Inner projections for two electrons on a 4-sphere, with screened Coulomb repulsion

Two electrons on the surface of a 4-sphere in ℝ⁵ have H = −½(∇₁² + ∇₂²) + V, with V = 30/(0.25r + r³) along the chord r, for unit radius. E is the lowest level of symmetry ³P°, whose states are functions of r times z₁ − z₂.

Bounds are rounded outwards (lower ones down, upper ones up). Gaps come from the printed numbers.

Write the state as f(r) times the free state with orbital momenta 0 and 1. On f, H = 2 + K + V, and means ⟨…⟩ have the weight r⁵(4 − r²) on [0, 2]. Here Krᵏ = ¼k(k + 8) rᵏ − k(k + 4) rᵏ⁻², so Kr = −5/r + (9/4)r and Kr² = −12 + 5r². Its levels are 0, 5, 12, 21, … ⟨Krᵏ⟩ = 0 and ⟨r⟩ = 32/21 give ⟨r⁻¹⟩ = 24/35, ⟨r²⟩ = 12/5, ⟨r³⟩ = 128/33, ⟨r⁴⟩ = 32/5, ⟨r⁵⟩ = 1536/143, ⟨r⁶⟩ = 128/7 and ⟨r⁷⟩ = 2048/65.

Schwarz's inequality gives V ≥ |g⟩⟨g|/⟨g²/V⟩ for any g. Choosing g = (K − ε)f makes this weaker repulsion solvable: it lifts as many of K's levels above ε as the quadratic form G = ⟨fg⟩ + ⟨g²/V⟩ has negative directions. Try f = 1 + 24r, with Kf = −120/r + 54r and 1/V = (0.25r + r³)/30:
⟨f²⟩ = ⟨1 + 48r + 576r²⟩ = 1 + 512/7 + 6912/5 = 50979/35
⟨f Kf⟩ = ⟨−120/r − 2880 + 54r + 1296r²⟩ = −576/7 − 2880 + 576/7 + 15552/5 = 1152/5
⟨(0.25r + r³)f²⟩ = ⟨(1/4)r + 12r² + 145r³ + 48r⁴ + 576r⁵⟩ = 8/21 + 144/5 + 18560/33 + 1536/5 + 884736/143 = 7092856/1001
⟨(0.25r + r³)f Kf⟩ = ⟨−30 − 720r − (213/2)r² − 2556r³ + 54r⁴ + 1296r⁵⟩ = 2972316/1001
⟨(0.25r + r³)(Kf)²⟩ = ⟨3600/r + 11160r − 12231r³ + 2916r⁵⟩ = 17280/7 + 119040/7 − 521856/11 + 4478976/143 = 3357696/1001.
So G ≈ 342.21 − 1654.5ε + 236.19ε², negative from 0.213 to 6.792. K's next level is 5, so this proves only E − 2 ≥ 5.

At ε = 6.682, two levels must be lifted:
f = 1 + 0.438r − 0.615r²
g = −2.19/r + 0.698 − 1.941216r + 1.03443r²
⟨fg⟩ ≈ −0.4744
⟨g²/V⟩ ≈ 0.1802;
f = 1 − 2.65r + 1.93r²
g = 13.25/r − 29.842 + 11.7448r − 3.24626r²
⟨fg⟩ ≈ ⟨13.25/r − 64.9545 + 116.3986r − 91.96504r² + 31.27005r³ − 6.265282r⁴⟩ ≈ −18.0235
⟨g²/V⟩ ≈ ⟨1.463021/r − 6.590108 + 15.86693r − 32.91879r² + 42.82349r³ − 26.86886r⁴ + 11.14416r⁵ − 2.541778r⁶ + 0.3512735r⁷⟩ ≈ 18.0206.
G ≈ [[−0.2942, −0.000170], [−0.000170, −0.0029]] is negative definite, so E − 2 ≥ 6.682. Bazley's projection on 1, 2, 4, 8 and 16 of K's eigenfunctions gives 5.000, 6.660, 6.68574, 6.685860860 and 6.685860881.

Building f from the first n of 1, r, r², …, with Rayleigh–Ritz in the same, encloses E − 2. Gaps are relative to V's shift of this level, about 6.69.
n | lower | upper | gap | time
2 | 6.56 | 6.97 | 6.1% | 50 ms
3 | 6.6829 | 6.6910 | 0.12% | 10 ms
4 | 6.68579 | 6.68593 | 0.0021% | 20 ms
6 | 6.68586061 | 6.68586118 | 8.5×10⁻⁶% | 60 ms
8 | 6.6858608751 | 6.6858608834 | 1.2×10⁻⁷% | 40 ms
So, with Bazley's lower bound, 8.685860881 ≤ E ≤ 8.6858608834.